Choosing operators to bound an observable: 5 electrons in 4 orbitals of the radical C[CH]CS with its C1–C2 bond stretched to 1.70 Å

The radical C₃H₇S (SMILES C[CH]CS, with its heavy atoms numbered from the left), with its C1–C2 bond stretched from 1.48 to 1.70 Å. We keep 5 electrons in 4 localized ROHF/6-31G orbitals of the doublet, and freeze the other 36. Filled in the mean field: 1 = p(S), 2 = σ(C1–C2). Half filled: 3 = p(C2). Empty: 4 = σ*(C1–C2).

Let a_p and b_p remove an up and a down electron from orbital p, and E_pq = a_p†a_q + b_p†b_q. Then H = Σ h_pq E_pq + ½ Σ (pq|rs) (E_pq E_rs − δ_qr E_ps) is defined by these rounded integrals, with h_pq = h_qp and (pq|rs) = (qp|rs) = (rs|pq). Any others are set to zero. That can drop small repulsion integrals, apart from their mean field, which we add to h. With that and the rounding, this H is only a model of the active space. Energies are in millihartree.
h11 = −1366, h22 = −1987, h33 = −1572, h44 = −1295, h12 = 3, h13 = −26, h14 = 3, h23 = 7, h24 = 140, h34 = −5
(11|11) = 463, (11|22) = 167, (11|33) = 204, (11|44) = 165, (22|22) = 620, (22|33) = 424, (22|44) = 586, (33|33) = 506, (33|44) = 425, (44|44) = 598
(13|13) = 5, (23|23) = 32, (24|24) = 155, (34|34) = 25
(11|13) = −19, (11|14) = 2, (11|23) = −8, (11|24) = −14, (11|34) = 5, (22|13) = 15, (22|14) = −2, (22|23) = −2, (22|24) = −14, (22|34) = −6, (33|13) = 17, (33|23) = 11, (33|24) = −110, (44|13) = 15, (44|14) = −2, (44|23) = −4, (44|24) = −5, (44|34) = −4
(12|23) = 2, (13|24) = −5, (23|24) = −6, (23|34) = −25, (24|34) = −7

E₀ is the lowest energy of this finite-basis H for 5 electrons with total spin 1/2. ⟨H⟩ is linear in the moments γ_pq = ⟨E_pq⟩ and Γ(pq|rs) = ⟨E_pq E_rs⟩ − δ_qr γ_ps, the spin-free one- and two-electron reduced density matrices (RDMs). As H is real, we can take the state to be real, with γ_pq = γ_qp and Γ(pq|rs) = Γ(rs|pq) = Γ(qp|sr). Minimizing ⟨H⟩ over all values of the moments that meet a chosen set of necessary conditions is a semidefinite program, and gives a lower bound (the variational 2-RDM method, or bootstrap).

Our operators are the excitations E_pq, the triplet excitations M_pq = √6 b_p†a_q, the singlet pairs S_pq = b_q a_p + b_p a_q, the triplet pairs T_pq = √6 a_q a_p, the hole pairs S† and T†, and c_p = √2 a_p and c†. The square roots only clear fractions. Averaging a state over all directions of its spin leaves γ and Γ unchanged, so we always do so, for trial states too. Then γ and Γ determine the averages of our operators' products. Normal ordering gives
⟨E_pq†E_rs⟩ = δ_pr γ_qs + Γ(qp|rs)
⟨M_pq†M_rs⟩ = 3δ_pr γ_qs − Γ(qp|rs) − 2Γ(qs|rp)
⟨S_pq†S_rs⟩ = Γ(pr|qs) + Γ(ps|qr)
⟨T_pq†T_rs⟩ = Γ(pr|qs) − Γ(ps|qr)
For holes, add 2δ_pq w_rs + 2δ_rs w_pq − δ_ps w_rq − δ_rq w_ps to each Γ(pq|rs), where w = δ − γ.

The N-representability conditions that we impose are:
- Sum rules, two for the number of electrons and one for the total spin: Σ γ_pp = 5, Σ_r Γ(pq|rr) = 4γ_pq and Σ Γ(pq|qp) = −4.
- Box bounds: 0 ≤ γ_pp ≤ 2, 0 ≤ Γ(pp|qq) ≤ 4, and any other γ is within ±1 and Γ within ±2.
- ⟨A†A⟩ ≥ 0 for each single operator A above.
- The square O†O has ⟨O†O⟩ ≥ 0 for every real combination O of the operators in a chosen basis, so that their moment matrix ⟨A†B⟩ is positive semidefinite. It has a block for each type of operator, and the constant 1 counts as type E. Complete blocks give the P (S, T), Q (S†, T†) and G (E, M) conditions.

This H is small enough to diagonalize, so we do that first. To make a trial state, we take the main kets of the exact lowest state, and optimize and round their amplitudes. This trial state, which we don't normalize, gives an upper bound. In its kets, pq creates the singlet pair a_p†b_q† + a_q†b_p†, pp creates a_p†b_p†, and a lone p creates a_p†.
ψ = 200|11 22 3⟩ − 23|11 44 3⟩ − 10|11 34 2⟩ − 5|11 24 3⟩ − 2|11 44 2⟩
Its energy is U ≈ −5327.435, and its correlation energy, counted from its first ket, is 19.4. The orbitals hold 2.00, 1.97, 1.00 and 0.03 electrons. By the gap we mean U minus the lower bound, and by a gain or loss a rise or fall of the lower bound. We also solve with complete blocks beforehand, and use that bound and E₀ to judge our progress and decide when to stop.

We want to bound X = 0.5Γ(22|22) in the lowest state with this number and spin. It is the probability that orbital 2 holds two electrons, and is 0.9832 in ψ. That lowest state has ⟨H⟩ ≤ U, so we add that to the conditions, and find the least and the greatest X that they allow. We start from the 42 operators that come nearest to annihilating ψ, add 2 by a greedy search for the energy's bound, and drop 15 that add little to it. That gives this basis:
Block E: E12, E13, E14, E23, E24, E34, E42, E44
Block M: M12, M14, M22, M23, M24, M33, M34, M44
Block S: S33, S44
Block S†: all but S34† and S44†
Block T†: T12†, T23†, T24†

We first find the interval that complete blocks allow, so that we can stop if ours gets nearly as narrow. At each step we look for single operators or groups of up to three that would rule out the solution at either end, and shortlist them by cheap estimates that use ψ. We try each candidate by solving for both ends again, and keep the one that narrows the interval most per operator. Those that we show or work through are picked afterwards: the winner, the best for each end and for the energy, and a sample that favours the better ones. We give each with the lowest eigenvalue that its block would have at each end's solution, and with what it would gain for the energy's own lower bound. The ends are rounded outwards, and their rises and falls follow from the rounded ends. Choices are made before rounding, and ties or very near ties are broken arbitrarily. Gains, losses and computed bounds follow from the rounded gaps, so a very small gain or loss shows as zero. Moments, matrix entries, weights and other diagnostics are each rounded from unrounded values, so they can disagree in the last digits, or show as zero when small. Numbers are computed in floating point unless they are called proved. Proved bounds are also rounded outwards, and the proof rounds U up. By the minimizer we mean the optimal moments, taken near their analytic centre if they aren't unique.

Step 1. Now 0.8606 ≤ X ≤ 0.9974, and the gap is 17.47. We try 22 candidates, and show 8.
The solution with the greatest X has γ44 = 0.007 (0.030 in ψ) and Γ(24|34) = 0.12 (0.01 in ψ; coefficient −14 in ⟨H⟩, counting every term with this moment). For A = M24, B = M43 and C = M42,
⟨A†A⟩ = 3γ44 − 2Γ(22|44) − Γ(24|42) = 0.011
⟨A†B⟩ = −3Γ(24|34) = −0.35, ⟨B†B⟩ = 3γ33 − 2Γ(33|44) − Γ(34|43) = 2.98
⟨A†C⟩ = −3Γ(24|24) = 0.33, ⟨B†C⟩ = 3γ23 − 2Γ(23|44) − Γ(24|43) = −0.01, ⟨C†C⟩ = 3γ22 − 2Γ(22|44) − Γ(24|42) = 5.98
So O = A + 0.1B − 0.06C has ⟨O†O⟩ = −0.047, against 0.049 in ψ.
add | eigenvalue at the least X | at the greatest | rise of the least X | fall of the greatest | gain for the energy
E11 | −0.0052 | −0.00075 | 0.0004 | 0.0000 | 0.02
E22 | −0.0024 | −0.00071 | 0.0002 | 0.0000 | 0.02
E33 | −0.017 | −0.00086 | 0.0008 | 0.0000 | 0.05
M42 | −0.70 | −0.038 | 0.0837 | 0.0045 | 14.65
M42, M43 | −0.76 | −0.066 | 0.0889 | 0.0048 | 15.18
S22, S23 | −0.39 | −0.063 | 0.0199 | 0.0005 | 3.67
S22, S34 | −0.41 | −0.013 | 0.0232 | 0.0003 | 3.47
S44† | −0.39 | −0.023 | 0.0580 | 0.0005 | 4.27
We keep M42, which moves an electron from σ(C1–C2) to σ*(C1–C2) and flips its spin.

Step 2. Now 0.9443 ≤ X ≤ 0.9929, and the gap is 2.820. We try 23 candidates, and show 8.
The solution with the least X has Γ(22|22) = 1.889 (1.97 in ψ), γ22 = 1.938, γ44 = 0.06, Γ(24|24) = −0.27 and Γ(44|44) = 0.06. For O = S22† + 0.1 S44†,
⟨O†O⟩ = [4 − 4γ22 + 2Γ(22|22)] + 0.01[4 − 4γ44 + 2Γ(44|44)] + 0.4Γ(24|24) = 0.026 + 0.039 − 0.108 = −0.043, against 0.0009 in ψ.
add | at the least | at the greatest | rise | fall | energy
E11 | −0.0070 | −0.0037 | 0.0026 | 0.0001 | 0.058
E22 | −0.0070 | −0.0042 | 0.0024 | 0.0001 | 0.062
M32 | −0.080 | −0.036 | 0.0099 | 0.0007 | 0.922
M43 | −0.052 | −0.0067 | 0.0052 | 0.0003 | 0.526
S23, S34 | −0.10 | −0.033 | 0.0078 | 0.0006 | 0.760
S34† | −0.13 | −0.021 | 0.0110 | 0.0007 | 0.697
S44† | −0.064 | −0.0043 | 0.0173 | 0.0001 | 0.338
T23, T24, T34 | 0.014 | −0.00013 | 0.0000 | 0.0000 | 0.000
We keep S44†, which puts a singlet pair into σ*(C1–C2).

Step 3. Now 0.9616 ≤ X ≤ 0.9928, and the gap is 2.482. We try 22 candidates, and show 7.
The solution with the least X has γ23 = 0.10 (0.00 in ψ; coefficient 14 in ⟨H⟩) and Γ(23|24) = 0.15 (0.00 in ψ; coefficient −12 in ⟨H⟩). For A = S23†, B = S22† and C = S34†,
⟨A†A⟩ = 2 − γ22 − γ33 + Γ(22|33) + Γ(23|32) = 0.01
⟨A†B⟩ = −2γ23 + 2Γ(22|23) = −0.02, ⟨B†B⟩ = 4 − 4γ22 + 2Γ(22|22) = 0.08
⟨A†C⟩ = −γ24 + Γ(23|34) + Γ(24|33) = 0.20, ⟨B†C⟩ = 2Γ(23|24) = 0.30, ⟨C†C⟩ = 2 − γ33 − γ44 + Γ(33|44) + Γ(34|43) = 1.00
So O = A + 0.9B − 0.4C has ⟨O†O⟩ = −0.18, against 0.15 in ψ.
add | at the least | at the greatest | rise | fall | energy
E22 | −0.0084 | −0.0036 | 0.0004 | 0.0001 | 0.062
E43 | −0.038 | −0.00066 | 0.0036 | 0.0000 | 0.142
M32 | −0.088 | −0.036 | 0.0045 | 0.0008 | 0.645
M43 | −0.027 | −0.0045 | 0.0023 | 0.0003 | 0.402
S22, S23 | −0.082 | −0.035 | 0.0038 | 0.0007 | 0.531
S23 | −0.052 | −0.027 | 0.0024 | 0.0005 | 0.326
S34† | −0.12 | −0.024 | 0.0086 | 0.0008 | 0.729
We keep S34†, which puts a singlet pair into p(C2) and σ*(C1–C2).

Step 4. Now 0.9702 ≤ X ≤ 0.9920, and the gap is 1.753. We try 23 candidates, and show 6.
The solution with the least X has Γ(14|23) = −0.06 (0.00 in ψ; coefficient 0 in ⟨H⟩) and Γ(23|34) = 0.15 (0.08 in ψ; coefficient −50 in ⟨H⟩). For A = E14, B = E34 and C = E32,
⟨A†A⟩ = γ44 + Γ(14|41) = 0.003
⟨A†B⟩ = Γ(14|43) = 0.000, ⟨B†B⟩ = γ44 + Γ(34|43) = 0.029
⟨A†C⟩ = Γ(14|23) = −0.061, ⟨B†C⟩ = γ24 + Γ(23|34) = 0.158, ⟨C†C⟩ = γ22 + Γ(23|32) = 0.98
So O = A − 0.8B + 0.2C has ⟨O†O⟩ = −0.014, against 0.025 in ψ.
add | at the least | at the greatest | rise | fall | energy
E32 | −0.015 | −0.010 | 0.0013 | 0.0002 | 0.130
E43 | −0.016 | −0.00077 | 0.0013 | 0.0000 | 0.113
M43 | −0.020 | −0.0034 | 0.0020 | 0.0003 | 0.329
S13, S22, S23 | −0.039 | −0.020 | 0.0014 | 0.0003 | 0.263
S22, S23 | −0.036 | −0.015 | 0.0013 | 0.0003 | 0.253
S23, S34 | −0.024 | −0.0037 | 0.0006 | 0.0000 | 0.171
We keep M43, which moves an electron from p(C2) to σ*(C1–C2) and flips its spin.

Step 5. Now 0.9722 ≤ X ≤ 0.9917, and the gap is 1.424. We try 17 candidates, and show 9.
The solution with the least X has Γ(34|34) = −0.017 (0.000 in ψ; coefficient 25 in ⟨H⟩), Γ(22|22) = 1.94, Γ(23|23) = 0.00, Γ(24|24) = −0.27, Γ(33|33) = 0.006 and Γ(44|44) = 0.045. For O = S33 + 0.9 S44 + 0.1 S22,
⟨O†O⟩ = 2Γ(33|33) + 1.62Γ(44|44) + 0.02Γ(22|22) + 3.6Γ(34|34) + 0.4Γ(23|23) + 0.36Γ(24|24) = 0.012 + 0.073 + 0.039 − 0.061 + 0.000 − 0.097 = −0.034, against 0.0004 in ψ.
add | at the least | at the greatest | rise | fall | energy
1 | −0.00051 | −0.00089 | 0.0001 | 0.0001 | 0.015
E31 | −0.0034 | −0.0032 | 0.0004 | 0.0002 | 0.073
E32 | −0.015 | −0.0070 | 0.0006 | 0.0002 | 0.077
E43 | −0.0061 | −0.00041 | 0.0004 | 0.0000 | 0.024
M13 | −0.016 | −0.0047 | 0.0002 | 0.0001 | 0.030
M31 | −0.0022 | −0.00010 | 0.0001 | 0.0000 | 0.007
M32 | −0.0024 | −0.0047 | 0.0005 | 0.0002 | 0.182
S22 | −0.019 | −0.012 | 0.0008 | 0.0003 | 0.158
T34† | −0.011 | −0.0050 | 0.0005 | 0.0002 | 0.111
We keep S22, which takes a singlet pair from σ(C1–C2).

Step 6. Now 0.9730 ≤ X ≤ 0.9914, and the gap is 1.266. We try 22 candidates, and show 9.
The solution with the least X has Γ(11|44) = 0.090 (0.060 in ψ). For A = M14 and B = M32,
⟨A†A⟩ = 3γ44 − 2Γ(11|44) − Γ(14|41) = 0.00040
⟨A†B⟩ = −2Γ(13|24) − Γ(14|23) = −0.043, ⟨B†B⟩ = 3γ22 − 2Γ(22|33) − Γ(23|32) = 2.93
So O = A + 0.015B has ⟨O†O⟩ = −0.00023, against 0.00066 in ψ.
add | at the least | at the greatest | rise | fall | energy
E11 | −0.00032 | −0.00059 | 0.0001 | 0.0000 | 0.014
E22 | −0.00032 | −0.00059 | 0.0001 | 0.0000 | 0.014
E43 | −0.0063 | −0.00025 | 0.0005 | 0.0000 | 0.024
M13 | −0.015 | −0.0049 | 0.0003 | 0.0001 | 0.035
M32 | −0.0023 | −0.0037 | 0.0006 | 0.0002 | 0.179
M41 | −0.00013 | −0.00023 | 0.0000 | 0.0000 | 0.008
S23, S34 | −0.013 | −0.00053 | 0.0004 | 0.0000 | 0.050
S24, S34 | −0.0037 | −0.00051 | 0.0006 | 0.0001 | 0.064
T14† | −0.0030 | −0.0043 | 0.0002 | 0.0001 | 0.045
We keep M32, which moves an electron from σ(C1–C2) to p(C2) and flips its spin.

Step 7. Now 0.9736 ≤ X ≤ 0.9912, and the gap is 1.087. We try 20 candidates, and show 8.
The solution with the least X has Γ(14|23) = −0.07 (0.00 in ψ; coefficient 0 in ⟨H⟩) and Γ(23|34) = 0.14 (0.08 in ψ; coefficient −50 in ⟨H⟩). For A = E14, B = E34 and C = E32,
⟨A†A⟩ = γ44 + Γ(14|41) = 0.002
⟨A†B⟩ = Γ(14|43) = 0.004, ⟨B†B⟩ = γ44 + Γ(34|43) = 0.034
⟨A†C⟩ = Γ(14|23) = −0.067, ⟨B†C⟩ = γ24 + Γ(23|34) = 0.143, ⟨C†C⟩ = γ22 + Γ(23|32) = 0.97
So O = A − 0.6B + 0.2C has ⟨O†O⟩ = −0.013, against 0.027 in ψ.
add | at the least | at the greatest | rise | fall | energy
1 | −0.00033 | −0.00036 | 0.0001 | 0.0001 | 0.020
E22 | −0.00034 | −0.00036 | 0.0001 | 0.0001 | 0.020
E32 | −0.013 | −0.010 | 0.0005 | 0.0003 | 0.098
E33 | −0.00033 | −0.00034 | 0.0001 | 0.0001 | 0.020
M31 | −0.0020 | −0.0020 | 0.0002 | 0.0001 | 0.035
S24 | −0.0012 | −0.00010 | 0.0002 | 0.0000 | 0.001
S24, S34 | −0.0021 | −0.00036 | 0.0005 | 0.0001 | 0.036
T34† | −0.0074 | −0.0064 | 0.0004 | 0.0002 | 0.069
We keep E32, which moves an electron from σ(C1–C2) to p(C2).

Step 8. Now 0.9741 ≤ X ≤ 0.9909, and the gap is 0.989. We try 23 candidates, and show 8.
The solution with the least X has Γ(24|42) = −0.0046 (−0.0038 in ψ; coefficient 155 in ⟨H⟩) and Γ(24|44) = −0.0015 (0.0000 in ψ; coefficient −10 in ⟨H⟩). For A = S24, B = S44 and C = S22,
⟨A†A⟩ = Γ(22|44) + Γ(24|42) = 0
⟨A†B⟩ = 2Γ(24|44) = −0.0030, ⟨B†B⟩ = 2Γ(44|44) = 0.085
⟨A†C⟩ = 2Γ(22|24) = 0.013, ⟨B†C⟩ = 2Γ(24|24) = −0.53, ⟨C†C⟩ = 2Γ(22|22) = 3.90
So O = A + 0.1B + 0.01C has ⟨O†O⟩ = −0.00016, against 0.00011 in ψ.
add | at the least | at the greatest | rise | fall | energy
E11 | −0.00016 | −0.00024 | 0.0001 | 0.0000 | 0.010
E22 | −0.00016 | −0.00024 | 0.0001 | 0.0000 | 0.010
E31 | −0.00051 | −0.00060 | 0.0001 | 0.0000 | 0.018
E33 | −0.00014 | −0.00022 | 0.0001 | 0.0000 | 0.010
M41 | −0.00014 | −0.00011 | 0.0001 | 0.0000 | 0.003
S24 | −0.00080 | −0.000001 | 0.0003 | 0.0000 | 0.004
S34 | −0.00068 | 0 | 0.0001 | 0.0000 | 0.003
T14† | −0.0014 | −0.0011 | 0.0002 | 0.0000 | 0.036
We keep S24, which takes a singlet pair from σ(C1–C2) and σ*(C1–C2).

Step 9. Now 0.9744 ≤ X ≤ 0.9909, and the gap is 0.985. We try 21 candidates, and show 8.
The solution with the least X has γ44 = 0.043 (0.030 in ψ) and Γ(11|22) = 3.912 (3.940 in ψ). For A = T12† and B = T14†,
⟨A†A⟩ = 6 − 3γ11 − 3γ22 + Γ(11|22) − Γ(12|21) = 0.0010
⟨A†B⟩ = −3γ24 + Γ(11|24) − Γ(12|41) = −0.0026, ⟨B†B⟩ = 6 − 3γ11 − 3γ44 + Γ(11|44) − Γ(14|41) = 0.0012
So O = A + B has ⟨O†O⟩ = −0.0030, against 0 in ψ.
add | at the least | at the greatest | rise | fall | energy
E11 | −0.00022 | −0.00024 | 0.0001 | 0.0000 | 0.012
E33 | −0.00018 | −0.00022 | 0.0001 | 0.0000 | 0.011
M11 | −0.00077 | −0.0010 | 0.0001 | 0.0000 | 0.013
T14† | −0.0018 | −0.0011 | 0.0002 | 0.0000 | 0.039
M13 | −0.0040 | −0.0018 | 0.0002 | 0.0000 | 0.017
M31 | −0.000063 | −0.000038 | 0.0000 | 0.0000 | 0.003
S34 | −0.00073 | −0.00011 | 0.0002 | 0.0000 | 0.015
T13†, T34† | −0.0019 | −0.0011 | 0.0002 | 0.0000 | 0.030
We keep T14†, which puts a triplet pair into p(S) and σ*(C1–C2).

Step 10. Now 0.9746 ≤ X ≤ 0.9909, and the gap is 0.946. We try 21 candidates, and show 10.
The solution with the least X has Γ(11|22) = 3.913 (3.940 in ψ) and Γ(12|21) = −1.956 (−1.970 in ψ; coefficient 0 in ⟨H⟩). For A = T12†, B = T23† and C = T34†,
⟨A†A⟩ = 6 − 3γ11 − 3γ22 + Γ(11|22) − Γ(12|21) = 0.00076
⟨A†B⟩ = 3γ13 + Γ(12|23) − Γ(13|22) = −0.0022, ⟨B†B⟩ = 6 − 3γ22 − 3γ33 + Γ(22|33) − Γ(23|32) = 0.072
⟨A†C⟩ = Γ(13|24) − Γ(14|23) = 0.056, ⟨B†C⟩ = 3γ24 + Γ(23|34) − Γ(24|33) = 0.14, ⟨C†C⟩ = 6 − 3γ33 − 3γ44 + Γ(33|44) − Γ(34|43) = 2.92
So O = A + 0.1B − 0.02C has ⟨O†O⟩ = −0.00059, against 0.0013 in ψ.
add | at the least | at the greatest | rise | fall | energy
E11 | −0.00022 | −0.00023 | 0.0001 | 0.0001 | 0.011
M11 | −0.000007 | −0.00036 | 0.0000 | 0.0001 | 0.004
M13 | −0.0055 | −0.0035 | 0.0002 | 0.0001 | 0.035
M31 | −0.000014 | −0.000033 | 0.0000 | 0.0001 | 0.001
S12 | −0.000053 | −0.000079 | 0.0000 | 0.0001 | 0.003
S13 | −0.000033 | −0.00020 | 0.0000 | 0.0001 | 0.003
S13, S23, S34 | −0.0025 | −0.00040 | 0.0002 | 0.0001 | 0.021
S34 | −0.00079 | −0.00011 | 0.0002 | 0.0001 | 0.012
T13† | −0.000048 | −0.000028 | 0.0000 | 0.0001 | 0.002
T34† | −0.0010 | −0.00072 | 0.0001 | 0.0001 | 0.015
We keep M13, which moves an electron from p(C2) to p(S) and flips its spin.

We have added 10 operators. We stop here, because little is left to gain in this way. A greedy search for the energy's bound, in which we allow larger groups, would have added E22, E32, M13, M32, M42, M43, S22, S34†, S44† and T14† instead.
basis | least X | greatest X | energy's gap
chosen for X | 0.9748 | 0.9908 | 0.911
chosen for the energy | 0.9744 | 0.9907 | 0.907
complete | 0.9757 | 0.9906 | 0.837

For a proof, we bound H + fX from below with our basis, where 1/|f| is about the multiplier of the energy condition at each end. The certificates, rounded to rational numbers and verified in exact arithmetic, prove that in every state with this number and spin:
⟨H⟩ + 180X ≥ −5151.971, so ⟨H⟩ ≤ −5327.435 gives X ≥ 0.9748.
⟨H⟩ − 360X ≥ −5684.091, so ⟨H⟩ ≤ −5327.435 gives X ≤ 0.9908.
So we have proved 0.9748 ≤ X ≤ 0.9908 in the lowest state of this H with this number and spin. The exact state from our earlier diagonalization has X ≈ 0.9838.